A donor in a parabolic dot

The confinement has ω_x = 0.1, ω_y = 0.5 and ω_z = 1. In effective atomic units and without spin, H = ½p² + 0.005x² + 0.125y² + ½z² − 1/r. Enclose E, the lowest level with odd parity under x → −x, odd parity under y → −y and even parity under z → −z, in the 3D continuum.

Bounds, including intermediate ones, are rounded outwards (lower ones down, upper ones up). Gaps and percentages come from the printed numbers.

Expanded, H = H₀ − 1/r with H₀ = ½p² + 0.005x² + 0.125y² + ½z². Its normal modes have Ω = 0.1 along x, with one quantum of 0.1 for the odd parity; Ω = 0.5 along y, with one quantum of 0.5 for the odd parity; Ω = 1 along z. So its spectrum in the sector starts at E₀ = 1.4.

Dropping the harmonic terms leaves the Coulomb level n = 3, so E ≥ −1/18. Giving 0.13p² to the attraction puts its level n = 3 at −(1/18)/0.26. Then H₀ − 0.13p² starts at 1.4·√0.74 ≥ 1.2043. Together, E ≥ 0.9906. From above, the trial function r² e^(−λr) with nℓ, abs(m) = 3d, 2 has ⟨H⟩ = 0.5λ² − (1/3)λ + 1.78/λ², and λ = 1.5 gives E ≤ 1.4162.

To prove E ≥ ε, show that H − ε has no negative eigenvalue. For a share t of the kinetic energy, write H − ε = [t(p² + λ²)/2 − 1/r] + W. The bracket is diagonal in the Sturmians, which are Coulomb functions with the common exponent λ and ⟨1/r⟩ = 1. Its entries are tλn − 1, with n = radial nodes + ℓ + 1, so only the first few are negative. If W ≥ 0, then W ≥ WP(PWP)⁻¹PW for any projector P (Aronszajn), and with P on a few Sturmians that leaves a finite matrix. For one function φ, with w = ⟨s, Wφ⟩ on each Sturmian s, the determinant changes sign, so that one negative eigenvalue is lifted, if ⟨φ, Wφ⟩ + Σw²/(tλn − 1) < 0. Sturmians left out of a table have w = 0.

Take t = 0.16, λ = 1.8 and ε = 1.023. Then H₀ − 0.08p² starts at 1.4·√0.84 ≥ 1.2831. That is at least ε + tλ²/2 = 1.2822, so W ≥ 0. For the single Sturmian φ with nℓ, abs(m) = 3d, 2,
  Wφ = [4.536/r − 2.643 + 0.005x² + 0.125y² + ½z²]φ.
The table has each operator's element between s and φ at λ = 1. By scaling, w is their sum with the weights −2.643/1.8 ≈ −1.4683, 0.005/1.8³ ≈ 8.5734e-4, 0.125/1.8³ ≈ 0.021433 and 0.5/1.8³ ≈ 0.085734, plus 4.536 for s = φ.
s (nℓ, abs(m)) | overlap | x² | y² | z² | w | tλn − 1 | w²/(tλn − 1)
3d, 2 | 3 | 18 | 18 | 6 | 1.047 | −0.136 | −8.060
4d, 2 | −√6/2 | −9√6 | −9√6 | −3√6 | 0.6769 | 0.152 | 3.014
5d, 2 | 0 | 18√21/7 | 18√21/7 | 6√21/7 | 0.5994 | 0.44 | 0.8165
5g, 4 | 0 | 15 | −15 | 0 | −0.3086 | 0.44 | 0.2164
5g, 2 | 0 | −15√7/7 | −15√7/7 | 30√7/7 | 0.8458 | 0.44 | 1.626
6d, 2 | 0 | −9√14/14 | −9√14/14 | −3√14/14 | −0.1224 | 0.728 | 0.02058
6g, 4 | 0 | −3√10/2 | 3√10/2 | 0 | 0.09760 | 0.728 | 0.01308
6g, 2 | 0 | 3√70/14 | 3√70/14 | −3√70/7 | −0.2675 | 0.728 | 0.09829
The last column and ⟨φ, Wφ⟩ = 1.047 add up to −1.2 < 0. That lifts the bracket's only negative entry, so E ≥ 1.023.

Now P takes all Sturmians with n ≤ N. The upper bound is Rayleigh–Ritz's in the same shells, with its own λ, and both are checked in interval arithmetic.
N | functions | λ | t | lower | upper | gap/binding | seconds, given λ
3 | 1 | 1.7 | 0.17 | 1.029 | 1.42 | 1.2 | 0.02
4 | 2 | 1.4 | 0.21 | 1.038 | 1.35 | 0.98 | 0.03
5 | 5 | 1.8 | 0.145 | 1.057 | 1.171 | 0.36 | 0.04
7 | 14 | 2 | 0.12 | 1.071 | 1.109 | 0.12 | 0.03
9 | 30 | 2.5 | 0.0837 | 1.0780 | 1.0901 | 0.038 | 0.04
12 | 70 | 2 | 0.117 | 1.08147 | 1.0844 | 0.0092 | 0.08
16 | 168 | 2.5 | 0.0827 | 1.082269 | 1.08251 | 7.6e-4 | 0.3
22 | 440 | 3 | 0.06095 | 1.0823437 | 1.0823506 | 2.2e-5 | 4
The binding energy obeys 0.3176494 ≤ E₀ − E ≤ 0.3176563, and relative gaps use its lower end. The earlier lower bounds fall short of the best upper one by 358% (free atom), 29% (shared kinetic energy) and 19% (one-function projection). For a host like InAs (mass 0.023, permittivity 15) the energy unit is 2.78 meV, so this level lies about 0.883 meV below E₀.

Keeping only the lowest angular momenta, at N = 16 and the same λ, with t searched afresh:
max ℓ | its weight in ψ at N = 22 (uncertified) | lower | upper
2 | 0.7318 | 1.031 | 1.33
4 | 0.2084 | 1.062 | 1.149
6 | 0.0470 | 1.0760 | 1.103
8 | 0.0101 | 1.0803 | 1.0887
10 | 0.0021 | 1.08167 | 1.0843

The best Ritz function's moments (uncertified), with the first trial's in brackets, are ⟨1/r⟩ ≈ 0.358 (0.500), ⟨x²⟩ ≈ 7.90 (2.67), ⟨y²⟩ ≈ 2.78 (2.67) and ⟨z²⟩ ≈ 0.488 (0.889).

Varying a factor on the confining frequencies:
factor | E₀ | binding at least | at most
0.3 | 0.42 | 0.19178 | 0.19179
0.7 | 0.98 | 0.27230 | 0.27232
1 | 1.4 | 0.31764 | 0.31766
1.4 | 1.96 | 0.36843 | 0.36848

The sector's lowest level of H + gz² is concave in g, and its slope is the mean ⟨z²⟩. So the chords between lower bounds at ±g and E ≤ 1.0823506 enclose that mean.
g | lower at g | lower at −g | mean ≥ | ≤
0.002 | 1.0833188 | 1.0813670 | 0.4841 | 0.4918
0.0001 | 1.0823925 | 1.0822949 | 0.41 | 0.56
0.00002 | 1.0823535 | 1.0823340 | 0.14 | 0.83